Choosing N-representability conditions beyond P, Q and G: 9 electrons in 8 orbitals of CH₂=CH···H···N=CH₂ with H1 2.37 Å from C2 and 1.03 Å from N

The reacting complex CH₂=CH···H···N=CH₂, with H1 2.37 Å from C2 and 1.03 Å from N, in a straight line. Bond lengths in Å: C2–C3 1.32; C3–H6 1.08. We keep 9 electrons in 8 atom-centred combinations of ROHF/6-31G orbitals of the doublet, and freeze the other 22. They are 1 = sp(N), 2 = sp(C3→H6), 3 = s(H6), 4 = s(H1), 5 = sp(N→H1), 6 = p(C2), 7 = p(C3), 8 = sp(C2).

H = Σ h_pq E_pq + ½ Σ (pq|rs)(E_pq E_rs − δ_qr E_ps), where E_pq = a_p†a_q + b_p†b_q, and a and b annihilate up and down electrons. Our bounds are for this finite model, defined by these rounded integrals, with h_pq = h_qp, (pq|rs) = (qp|rs) = (rs|pq) and all others zero. Repulsion integrals under 2 were replaced by their mean field. All energies are in millihartree.
h11 = −2941, h22 = −2691, h33 = −2221, h44 = −2621, h55 = −3206, h66 = −2412, h77 = −2480, h88 = −2542, h12 = −1, h14 = −58, h15 = −211, h18 = 9, h23 = −423, h24 = 8, h25 = −9, h28 = −59, h34 = −6, h35 = 6, h38 = 11, h45 = −424, h48 = −43, h58 = 15, h67 = −108
(11|11) = 753, (11|22) = 123, (11|33) = 126, (11|44) = 367, (11|55) = 647, (11|66) = 145, (11|77) = 120, (11|88) = 162, (22|22) = 810, (22|33) = 499, (22|44) = 167, (22|55) = 132, (22|66) = 317, (22|77) = 613, (22|88) = 306, (33|33) = 824, (33|44) = 161, (33|55) = 133, (33|66) = 228, (33|77) = 377, (33|88) = 229, (44|44) = 808, (44|55) = 521, (44|66) = 227, (44|77) = 163, (44|88) = 276, (55|55) = 935, (55|66) = 166, (55|77) = 130, (55|88) = 190, (66|66) = 612, (66|77) = 330, (66|88) = 533, (77|77) = 610, (77|88) = 306, (88|88) = 611
(14|14) = 9, (15|15) = 56, (23|23) = 14, (26|26) = 2, (27|27) = 68, (28|28) = 3, (37|37) = 4, (45|45) = 16, (48|48) = 4, (67|67) = 6, (68|68) = 44, (78|78) = 2
(11|14) = 28, (11|15) = 23, (11|18) = 2, (11|28) = −2, (11|45) = −23, (11|48) = −7, (11|58) = 3, (22|14) = −4, (22|15) = 6, (22|28) = −9, (22|34) = −2, (22|38) = −2, (22|48) = −2, (22|58) = 2, (22|67) = −20, (33|14) = −2, (33|15) = 6, (33|23) = 22, (33|28) = −6, (33|34) = −3, (33|35) = 3, (33|38) = −6, (33|67) = −7, (44|14) = −39, (44|15) = 30, (44|24) = 4, (44|28) = −4, (44|38) = 2, (44|45) = 32, (44|48) = −16, (44|58) = −6, (44|67) = −2, (55|14) = 2, (55|15) = 48, (55|24) = 2, (55|28) = −2, (55|35) = −2, (55|45) = −4, (55|48) = −14, (55|58) = 4, (66|14) = −8, (66|15) = 6, (66|23) = −6, (66|38) = 5, (66|48) = −10, (66|58) = 9, (66|67) = −13, (77|14) = −4, (77|15) = 5, (77|23) = −12, (77|48) = −2, (77|58) = 3, (77|67) = −13, (88|14) = −11, (88|15) = 8, (88|23) = −5, (88|28) = −5, (88|38) = 6, (88|45) = −2, (88|48) = −7, (88|58) = 9, (88|67) = −14
(14|15) = −6, (14|45) = −4, (15|45) = 5, (26|27) = −6, (27|37) = 3, (27|68) = 4, (27|78) = −4, (45|48) = −3, (46|68) = −2, (68|78) = −3

How cheaply can we bound the energy E of the lowest doublet to within 0.4? The variational 2-RDM (two-electron reduced density matrix) lower bound, or bootstrap, is a semidefinite program. Its unknowns are the one- and two-body moments (expectation values), and it minimizes ⟨H⟩ under conditions that the true state meets. The moments that it finds, the minimizer, need not be those of any state. They can be taken real, and averaged over spin rotations and the changes of orbitals' signs that leave H unchanged. For an open shell, averaging over rotations makes the program smaller but the bound weaker. We start with the sum rules ⟨N⟩ = 9, ⟨E_pq N⟩ = 9⟨E_pq⟩ and ⟨S²⟩ = ¾, and with ⟨O†O⟩ ≥ 0 for every O that removes two electrons (the P condition), adds two (Q) or moves one (G). At each step we try further conditions, going on to larger ones, up to a limit, if none gains much. We shortlist them by their results, and from that list keep the cheapest that meets the target, or else the cheapest that gains at least nine tenths as much as the best.

For orbital 1, say, α1 = a1†a1, β1 = b1†b1, α1′ = 1 − α1, n1 = E11, q1 = n1 − 1, S1 is its spin, and s1 projects on single occupation. A configuration lists the number of electrons in each orbital. The upper bound comes from a trial state, here the lowest doublet eigenvector, at −15764.194. Its main configurations, with their weights rounded down, are 21111111 22.3%, 21102111 12.9%, 22011111 10.4%, 22002111 6.0%, 20211111 5.6%, 21111021 4.8%. Numbers are computed in floating point unless they are called proved. Proved bounds are rounded outwards. Unproved energies and gains can be off by 1 in their last digit, as we round them so that they add up. Working uses the printed numbers, an expectation value given without working uses the unrounded moments, and a 0 may be a small number rounded.

Step 1. P, Q and G give −15772.251, which leaves a gap of 8.057. We show a few of the moments, rounded, in units of 10⁻⁴. We mostly pick ones that differ a lot from the trial state's, or that a test below depends on.
moment | meaning | trial state | minimizer
q7q8 | excess electrons in p(C3) times excess electrons in sp(C2) | 54 | 194
S3·S6 | spin correlation of s(H6) and p(C2) | 191 | 298
S4·S8 | spin correlation of s(H1) and sp(C2) | −78 | −166
S6·S7 | spin correlation of p(C2) and p(C3) | −5122 | −5231
S6·S8 | spin correlation of p(C2) and sp(C2) | 762 | 997
E82 | an electron from sp(C3→H6) to sp(C2) | 1184 | 1377
E84 | an electron from s(H1) to sp(C2) | 1166 | 1231
Against the trial state, the minimizer changes the terms of H that move no electrons by −10.27. Among the others, it saves most on moving an electron from sp(C3→H6) to sp(C2) (−3.12), then an electron from s(H1) to sp(C2) (−1.44).

To find the numbered tests, we scan thousands of simple inequalities at the minimizer, and pick a few that it breaks, favouring short ones with a large estimated gain.

Erdahl's T2 condition is ⟨O†O + OO†⟩ ≥ 0 for any sum O of products of a creator followed by two annihilators. The three-body terms cancel.
(1) This tests the spins and occupations of p(C2), p(C3) and sp(C2) with the T2 operators u = a8†a6a7 and v = b8†a6b7, writing (u,v) for ⟨u†v + vu†⟩.
(u,u) = ⟨α6α7α8′ + α6′α7′α8⟩ = ⟨α8 + α6α7 − α6α8 − α7α8⟩ = 4982 + 8 − 2756 − 2207 = 27
(v,v) = ⟨α6β7β8′ + α6′β7′β8⟩ = ⟨β8 + α6β7 − α6β8 − β7β8⟩ = 4982 + 3495 − 2091 − 2207 = 4179
(u,v) = ⟨a7†b8†b7a8⟩ = 682
For O = 6u − v, (O,O) = 36(27) + 4179 − 12(682) = −3033, which is impossible. The trial state gives 319.

(2) W = 5 S6·S7 − 3 S6·S8 vanishes unless p(C2) has an unpaired electron. If only orbital 7 has one too, W ≥ −15/4, and if only 8 has, W ≥ −¾. If both have, W is ½ in the quartet and −4 or 3 in the doublets. So W ≥ −4 s6.
⟨4 s6 + 5 S6·S7 − 3 S6·S8⟩ = 4(7024) + 5(−5231) − 3(997) = −1050, which is impossible. The trial state gives 228. Mixing in 1050/1278 ≈ 82% of the trial state would repair it, so alone it can close at most that much of the gap.

T1 is like T2, but for products of three annihilators. T2′ extends T2 by letting each of its two squares add its own single annihilators, on any of the same orbitals, to O. Braces limit O to some orbitals. Three sets in braces give the orbitals for each of O's three factors. We can ask that a few orbitals have a positive reduced density matrix, with only the electron numbers and spins that the other orbitals can complete. Its higher moments are new unknowns, shared with any other condition on those orbitals.
A condition's cost is its number of Lagrange multipliers: one for an equation or inequality, and r(r + 1)/2 for each spin block with r rows, which makes 6304 for P, Q and G. Its least eigenvalue is that of its matrix at the current minimizer, in the moments' units, with a row for each distinct product of operators. Its gain is the rise in the bound when we add it and solve again. A density matrix has a row for each allowed state. Higher moments are chosen to make the least eigenvalue as large as possible, even where kept conditions share them.
To search for good orbitals for a type of condition, we estimate the gains of many choices, solve with up to three of the most promising, and list the best. Other candidates may just take the orbitals of a numbered test. In all we solve with 12 conditions, and list 8.
condition | cost | least eigenvalue | gain
(2) alone | 1 | – | 1.334
T1 on {2,6,7,8} | 220 | −167 | 2.246
(1) for every choice of orbitals | 336 | – | 0.956
density matrices of {2,3,6}, {2,3,8}, {2,6,7} and {6,7,8} | 420 | −17 | 3.846
density matrices of all pairs | 420 | −3.0 | 0.034
T2 on {6,7,8} | 423 | −222 | 2.033
T2′ on {6,7,8} | 606 | −224 | 2.093
T1 on {2,3,6}{3,7,8}{2,3,4,6,8} | 1446 | −176 | 5.531
We keep T1 on {2,3,6}{3,7,8}{2,3,4,6,8}, and the gap falls to 2.526.

Step 2.
moment | meaning | trial state | minimizer
q6 | excess electrons in p(C2) | −56 | −96
S4·S8 | spin correlation of s(H1) and sp(C2) | −78 | −169
S5·S8 | spin correlation of sp(N→H1) and sp(C2) | 77 | 148
E84 | an electron from s(H1) to sp(C2) | 1166 | 1244
E76n7 | an electron from p(C2) to p(C3), times electrons in p(C3) | 4547 | 4531

(3) X = −q6 − q7, or 2 less the electrons in p(C2) and p(C3), takes integer values, so X² ≥ X.
⟨X⟩ = ⟨−q6 − q7⟩ = −(−96) − 58 = 38
⟨X²⟩ = ⟨2 − s6 − s7 + 2 q6q7⟩ = 20000 − 7021 − 7033 + 2(−2967) = 12
⟨½X(X − 1)⟩ = ½(12) − ½(38) = −13, which is impossible. The trial state gives 5.6. So alone it can close at most 13/18.6 ≈ 70% of the gap.

(4) This tests the amplitude for moving an electron from p(C2) to p(C3) with the T1 operators u = a6b6a7 and v = a6a7b7.
(u,u) = ⟨α6β6α7 + α6′β6′α7′⟩ = ⟨1 − α6 − β6 − α7 + α6β6 + α6α7 + β6α7⟩ = 6
(v,v) = ⟨α6α7β7 + α6′α7′β7′⟩ = ⟨1 − α6 − α7 − β7 + α6α7 + α6β7 + α7β7⟩ = 0
(u,v) = ⟨b7†b6 − b7†b6α6 − b7†b6α7⟩ = 12
For O = u − v, (O,O) = 6 + 0 − 2(12) = −18, which is impossible. The trial state gives 4.3.

We solve with 24 conditions, and list 12. From a long list like this one we also drop some at random, but never the best of all.
condition | cost | least eigenvalue | gain
(3) alone | 1 | – | 0.038
(4) with any coefficients | 3 | −9.5 | 0.060
density matrix of {6,7} | 15 | −2.4 | 0.060
(3) for every choice of orbitals | 28 | – | 0.038
density matrices of {1,4,5}, {4,5,6}, {4,5,8} and {6,7,8} | 420 | −4.3 | 0.305
density matrices of {2,3,6}, {2,3,8}, {2,6,7} and {6,7,8} | 420 | −4.3 | 0.205
T2 on {4,5,8} | 423 | −30 | 0.062
T1 on {1,3,4,5,8} | 875 | −37 | 0.311
T1 on {5,8}{4,6,7,8}{3,4,5,6,7} | 1264 | −65 | 0.333
T2 on {3,4,5,8} | 2380 | −33 | 0.143
T1 on {1,2,4,5,6,8} | 2695 | −36 | 0.346
T1 on {2,3,4,5,6,7,8} | 6958 | −77 | 0.787
The last addition has cut the gain of the density matrices of {2,3,6}, {2,3,8}, {2,6,7} and {6,7,8} from 3.846 to 0.205. We keep T1 on {2,3,4,5,6,7,8}, and the gap falls to 1.739.

Step 3.
moment | meaning | trial state | minimizer
S2·S6 | spin correlation of sp(C3→H6) and p(C2) | −194 | −234
S3·S7 | spin correlation of s(H6) and p(C3) | −210 | −254
S4·S8 | spin correlation of s(H1) and sp(C2) | −78 | −162
S5·S8 | spin correlation of sp(N→H1) and sp(C2) | 77 | 144
E84 | an electron from s(H1) to sp(C2) | 1166 | 1231

(5) X = α2 + α3 + α6 + α7 + α8 − 2 takes integer values, so X(X − 1) ≥ 0.
⟨½X(X − 1)⟩ = ⟨3 − 2 α2 − 2 α3 − 2 α6 − 2 α7 − 2 α8 + α2α3 + α2α6 + α2α7 + α2α8 + α3α6 + α3α7 + α3α8 + α6α7 + α6α8 + α7α8⟩ = −4, which is impossible. The trial state gives 0.6.

Occupation probabilities are only the diagonal of a density matrix: each pattern of up and down electrons on the orbitals gets a nonnegative probability.
We solve with 14 conditions, and list 10.
condition | cost | least eigenvalue | gain
(5) alone | 1 | – | 0.050
occupation probabilities of {1,4,5} | 36 | 0.27 | 0.000
density matrix of {2,6,7,8} | 944 | −0.16 | 0.218
T1 on {1,2,4,5,6,7,8} | 6958 | −8.5 | 0.248
T1 on {4,5,8}{3,4,5,6,7}{1,2,3,5,6,7,8} | 7501 | −7.5 | 0.211
T2 on {1,2,4,5,8} | 9150 | −8.5 | 0.239
all of T1 | 15792 | −8.7 | 0.370
T2 on {1,4,5,6,7,8}†{1,4,5,8}{4,5,6,7} | 17277 | −11 | 0.227
T2 on {2,3,5,6,7,8} | 27531 | −7.3 | 0.199
T2′ on {1,3,4,5,7,8}†{4,5,6,7,8}{1,2,4,6,7,8} | 46600 | −29 | 0.814
We keep T2′ on {1,3,4,5,7,8}†{4,5,6,7,8}{1,2,4,6,7,8}, and the gap falls to 0.925.

Step 4.
moment | meaning | trial state | minimizer
S2·S8 | spin correlation of sp(C3→H6) and sp(C2) | −143 | −173
S3·S7 | spin correlation of s(H6) and p(C3) | −210 | −233
S3·S8 | spin correlation of s(H6) and sp(C2) | 135 | 163
E82 | an electron from sp(C3→H6) to sp(C2) | 1184 | 1240
E84 | an electron from s(H1) to sp(C2) | 1166 | 1182
Against the trial state, the minimizer changes the terms of H that move no electrons by −1.16. Among the others, it saves most on moving an electron from sp(C3→H6) to sp(C2) (−0.90), then an electron from s(H1) to sp(C2) (−0.34).

We solve with 5 conditions, and list 4.
condition | cost | least eigenvalue | gain
occupation probabilities of {1,2,3} | 36 | 0.24 | 0.000
all of T1 | 15792 | −4.5 | 0.072
T2 on {2,3,4,5,6,7,8}†{2,3,7,8}{2,3,6,7,8} | 16681 | −5.9 | 0.099
T2 on {2,3,5,6,7,8} | 27531 | −7.0 | 0.113
We keep T2 on {2,3,5,6,7,8}, and the gap falls to 0.812.

Step 5.
moment | meaning | trial state | minimizer
S2·S6 | spin correlation of sp(C3→H6) and p(C2) | −194 | −208
S2·S7 | spin correlation of sp(C3→H6) and p(C3) | 188 | 201
S3·S7 | spin correlation of s(H6) and p(C3) | −210 | −224
E82 | an electron from sp(C3→H6) to sp(C2) | 1184 | 1227
E84 | an electron from s(H1) to sp(C2) | 1166 | 1183

We solve with 5 conditions, and list 4.
condition | cost | least eigenvalue | gain
occupation probabilities of {1,2,3} | 36 | 0.23 | 0.000
density matrices of {2,3,6,8} and {2,3,7,8} | 1888 | −0.07 | 0.297
all of T1 | 15792 | −2.7 | 0.044
T2′ on {2,3,5,6,7,8} | 30201 | −6.9 | 0.379
We keep T2′ on {2,3,5,6,7,8}, and the gap falls to 0.433.

Step 6.
moment | meaning | trial state | minimizer
q5q6 | excess electrons in sp(N→H1) times excess electrons in p(C2) | 36 | 46
q6q8 | excess electrons in p(C2) times excess electrons in sp(C2) | −54 | −67
S4·S8 | spin correlation of s(H1) and sp(C2) | −78 | −82
E82 | an electron from sp(C3→H6) to sp(C2) | 1184 | 1197
E84 | an electron from s(H1) to sp(C2) | 1166 | 1180

We solve with 6 conditions, and list 5.
condition | cost | least eigenvalue | gain
occupation probabilities of {1,2,3} | 36 | 0.24 | 0.000
density matrices of all pairs | 420 | 0.01 | 0.000
density matrices of {1,2,3,4} and {1,4,5,8} | 1888 | −0.05 | 0.029
density matrices of {2,3,6,8} and {2,3,7,8} | 1888 | −0.02 | 0.046
all of T1 | 15792 | −2.5 | 0.028
We keep the density matrices of {2,3,6,8} and {2,3,7,8}, and the gap falls to 0.387.

These six additions cost 114624, and meet the target. Leaving out each addition in turn would lose 0.000, 0.025, 0.652, 0.000, 0.128 and 0.046. So T2 on {2,3,5,6,7,8}, the costliest that the target can spare, could now be dropped, which would save 27531 and leave a gap of 0.387. For comparison, P, Q and G would leave 1.369 with all of T1 at a cost of 15792, or 0.198 with all of T2′ at a cost of 164856.

For the member of the multiplet with Sz = S, which S₊ annihilates, instead of the average over rotations, P, Q and G alone would cost 18200 and leave an energy gap of 3.311.

For the conditions that we kept, the Lagrange multipliers write H as a constant plus terms with nonnegative expectation values (a sum-of-squares certificate, too long to print). Rounding them and the trial state, checking in exact arithmetic and rounding the result outwards proves −15764.583 ≤ E ≤ −15764.194.
Evaluating the certificate in the trial state shows where the remaining gap is, rounded so as to add up: 0.002 in P, 0.012 in Q, 0.112 in G, 0.041 in T1 on {2,3,4,5,6,7,8}, 0.119 in T2′ on {1,3,4,5,7,8}†{4,5,6,7,8}{1,2,4,6,7,8}, 0.079 in T2′ on {2,3,5,6,7,8} and 0.022 in the density matrices of {2,3,6,8} and {2,3,7,8}. The other conditions have under 0.001 each.